Si–H stretches of (chloromethyl)silane with 3 quanta

In (chloromethyl)silane (SMILES [SiH3]CCl), take 3 Si–H bonds that share their Si atom, namely those of the SiH₃ group, and no other motion. With Δrᵢ a bond's extension and Morse parameters a = 1.46 Å⁻¹, let xᵢ = aᵢΔrᵢ ∈ ℝ, pᵢ = −i∂/∂xᵢ and yᵢ = 1 − exp(−xᵢ). Masses, angles and B3LYP/def2-SVP force constants, rounded, give in cm⁻¹

H = 36.9(p₁² + p₂² + p₃²) − 0.88p₁p₂ − 0.85(p₁p₃ + p₂p₃) + 34300(y₁² + y₂²) + 33300y₃² + 610y₁y₂ + 620(y₁y₃ + y₂y₃).

With eigenvalues E₀ ≤ E₁ ≤ … counted by multiplicity, enclose the cluster E₁₀ to E₁₉, in which the bonds share 3 quanta. All claims are about this model, not about experiment.

Bounds, including derived ones and the highest Ritz value, are rounded outwards (lower ones down, upper ones up), and the fraction paid for each cross term is rounded up. Percentages come from the printed numbers.

Uncoupled, the Morse levels are 2250.040(v + ½) − 36.9(v + ½)² for bonds 1, 2 and 2216.998(v + ½) − 36.9(v + ½)² for bond 3. In products of those states the cluster's diagonal energies are 9640.7 for |300⟩, |030⟩; 9789.6 for |210⟩, |120⟩; 9756.6 for |201⟩, |021⟩; 9831.1 for |111⟩; 9723.6 for |102⟩, |012⟩; 9541.6 for |003⟩. Moving one quantum gives elements such as ⟨300|H|210⟩ = −5.3, ⟨300|H|201⟩ = −4.1, ⟨210|H|201⟩ = −2.5, ⟨210|H|120⟩ = −6.2 and ⟨210|H|111⟩ = −3.4; for harmonic bonds 1 and 2 with a single quantum it would be −0.44·30.49 + 305/30.49 = −3.4, where 30.49 is √(34300/36.9). The eigenvalues of this block are the usual local-mode estimate, and are not bounds.

To count levels, pay for each cross term out of its two squares (2|ab| ≤ a² + b²). That leaves 0.976 of the pᵢ² terms and (0.981, 0.981, 0.98) of the yᵢ² terms, so H is at least a sum of Morse oscillators with levels 2201.657(v + ½) − 36.0144(v + ½)² for bonds 1, 2 and 2168.219(v + ½) − 36.0144(v + ½)² for bond 3. It gives E₁₀ ≥ 9331.2, which is 209 too low. But it has just 20 states with at most 3 quanta, and the lowest of the others, |004⟩, proves E₂₀ ≥ 11211.3.

That is 1379 above the highest Ritz value in those 20 products, 9832.54, so Temple's inequality, with that Ritz vector's variance, gives E₁₉ ≥ 9828.58. For the other levels it would divide by spacings inside the cluster. Lehmann's method needs only the outer gap: if (H − λ)(H − 11211.3) is negative on a j-dimensional space, then E_(20−j) > λ. The table gives the distance between Lehmann's and Ritz's bounds before rounding (but with their floating-point margins), for three levels and for the widest in the cluster, which is also given relative to the cluster's spread of 291.

quanta in the basis | functions | E₀ | E₁₀ | E₁₉ | widest | widest/spread | time
≤ 3 | 20 | 0.00085 | 2.7 | 3.9 | 5.0 | 1.7% | 50 ms
≤ 5 | 56 | 5.9×10⁻⁶ | 0.31 | 0.39 | 0.55 | 0.19% | 90 ms
≤ 7 | 120 | 2.4×10⁻⁷ | 0.0040 | 0.0041 | 0.0050 | 0.0017% | 200 ms
≤ 9 | 220 | 2.3×10⁻⁷ | 9.4×10⁻⁵ | 6.4×10⁻⁵ | 9.5×10⁻⁵ | 3.3×10⁻⁵% | 700 ms

The best enclosures are 3331.00400 ≤ E₀ ≤ 3331.00401 and the following. The last column is the Ritz state's weight on products with all quanta in one bond, uncertified.

level | enclosure | block's eigenvalue | which is | weight
E₁₀ | [9540.29469, 9540.29480] | 9541.40 | too high | 1.00
E₁₁ | [9639.18782, 9639.18793] | 9640.32 | too high | 1.00
E₁₂ | [9639.24621, 9639.24632] | 9640.37 | too high | 1.00
E₁₃ | [9718.34935, 9718.34945] | 9719.63 | too high | 0.001
E₁₄ | [9725.04546, 9725.04554] | 9726.10 | too high | 0.0001
E₁₅ | [9755.49126, 9755.49135] | 9756.57 | too high | 0.002
E₁₆ | [9756.42750, 9756.42758] | 9757.44 | too high | 0.002
E₁₇ | [9782.15759, 9782.15768] | 9783.48 | too high | 0.001
E₁₈ | [9795.22466, 9795.22474] | 9796.069 | too high | 0.001
E₁₉ | [9831.21327, 9831.21334] | 9832.22 | too high | 2×10⁻⁵

The same calculation encloses the lower clusters. The lowest 3 levels of a cluster span [36.841, 36.842] with 1 quantum, [66.130, 66.131] with 2 and [98.951, 98.952] with 3. So for these Si–H bonds the span provably grows from 1 to 3 quanta.

Gaps and ratios use the printed bounds unless stated. Intermediate decimals and uncertified values are each rounded from full precision.